Γ₈⊗t₂ Jahn–Teller model with anharmonicity: lowest level of a sector

An electronic quartet is coupled to three degenerate vibrations aᵢ through Hermitian 4×4 matrices with ΓᵢΓₖ + ΓₖΓᵢ = 2δᵢₖ. Their number of quanta, N = Σaᵢ†aᵢ, has no cut-off, and in units of one quantum
H = N + 0.25N(N − 1) + 1.5ΣᵢΓᵢ(aᵢ + aᵢ†).
Enclose the lowest energy E among the states that H connects to a state with no quanta.

Bounds are rounded outwards (lower ones down, upper ones up). Gaps, misses and percentage errors come from the printed numbers.

With A = ΣΓᵢaᵢ, anticommutation gives AA† + A†A = 2N + 3. So repeated A† generates a chain from N = 0, along which A†A takes the values 0, 3, 2, 5, 4, …. In this chain d(n) = ⟨n|H|n⟩ and β(n) = ⟨n−1|H|n⟩², counting sites from 0.
d(2j) = 2j + 0.25(2j)(2j−1) = j² + 1.5j, β(2j) = 2.25(2j).
d(2j+1) = (2j+1) + 0.25(2j+1)(2j) = j² + 2.5j + 1, β(2j+1) = 2.25(2j+3).
Thus d = 0, 1, 2.5, 4.5, 7, 10, 13.5, 17.5, … and β = 0, 6.75, 4.5, 11.25, 9, 15.75, 13.5, 20.25, ….

For any weight q > 0, a link can lower the energy by at most qψ(n)² + (β/q)ψ(n−1)², by a completed square. So H ≥ diag R, with R(n) = d(n) − q(n) − β(n+1)/q(n+1) and q(0) = 0. The weights q(2j) = 1.25(2j) and q(2j+1) = 0.75(2j+3) give
R(2j) = j² + 1.5j − 1.25(2j) − 3 = j² − j − 3,
R(2j+1) = j² + 2.5j + 1 − 0.75(2j+3) − 1.8 = j² + j − 3.05.
So R = −3, −3.05, −3, −1.05, −1, … and E ≥ R(1) = −3.05.

Now keep sites 0 to 6 exact. For the tail, q(2j) = 1.5(2j) and q(2j+1) = 1.5(2j+3) give
R(2j) = j² + 1.5j − 1.5(2j) − 1.5 = j² − 1.5j − 1.5,
R(2j+1) = j² + 2.5j + 1 − 1.5(2j+3) − 1.5 = j² − 0.5j − 5.
Beyond site 6, R(n) ≥ R(7) = 2.5 ≥ x = −2.758, so there the pivots of H − x, eliminated inwards by p(n) = d(n) − x − β(n+1)/p(n+1), are at least q(n). From q(7) = 13.5, rounding down:
p(6): 16.258 − 20.25/13.5 → 14.758
p(5): 12.758 − 13.5/14.758 → 11.843
p(4): 9.758 − 15.75/11.843 → 8.428
p(3): 7.258 − 9/8.428 → 6.19
p(2): 5.258 − 11.25/6.19 → 3.44
p(1): 3.758 − 4.5/3.44 → 2.449
p(0): 2.758 − 6.75/2.449 → 0.001
All are positive, so E ≥ −2.758. The state ψ = (47, −50, 31, −17, 6, −2) has Σψ² = 5999 and Σdψ² = 2500 + 2402.5 + 1300.5 + 252 + 40 = 6495, and the links subtract 2(2350√6.75 + 1550√4.5 + 527√11.25 + 102√9 + 12√15.75) ≥ 23029.5, so ⟨H⟩ ≤ (6495 − 23029.5)/5999 ≤ −2.756.

The coupling lowers the level by S = d(0) − E ≈ 2.76. Each row is a separate certificate, whose pivots keep more digits than the worked ones.
last site kept | lower (pivots) | upper (chain cut there) | gap/S | time
1 | −4.50 (tail) | −2.14 | 0.86 | 2 ms
2 | −4.50 (tail) | −2.54 | 0.71 | 3 ms
3 | −2.780 | −2.715 | 0.024 | 4 ms
5 | −2.75731 | −2.75633 | 3.6e-4 | 3 ms
6 | −2.756890 | −2.756833 | 2.1e-5 | 2 ms
8 | −2.756870750 | −2.756870653 | 3.5e-8 | 3 ms
(tail): set by the least R further out.

The bound −3.05 misses by 11% of S, of which 46% is ⟨R⟩ − R(1) and 54% the dropped squares. Uncertified, ⟨N⟩ ≈ 0.902.

Second-order perturbation theory about site 0 gives 0 − 6.75/1 ≈ −6.750, which is too low by 145% of S. Fourth order adds (6.75/1²)(6.75/1 − 4.5/2.5) ≈ 33.413, and the sum, 26.663, is too high by 1066% of S.

With the couplings scaled by λ, new round weights, and the miss and S taken from each row's upper bound:
λ | bound from the least R | E | its miss/S
0.25 | −0.3750 | [−0.3412, −0.3411] | 9.9%
0.5 | −1.125 | [−1.025, −1.024] | 9.9%
1.5 | −5.750 | [−4.831, −4.830] | 19%
2 | −8.000 | [−7.194, −7.193] | 11%
3 | −14.00 | [−12.62, −12.61] | 11%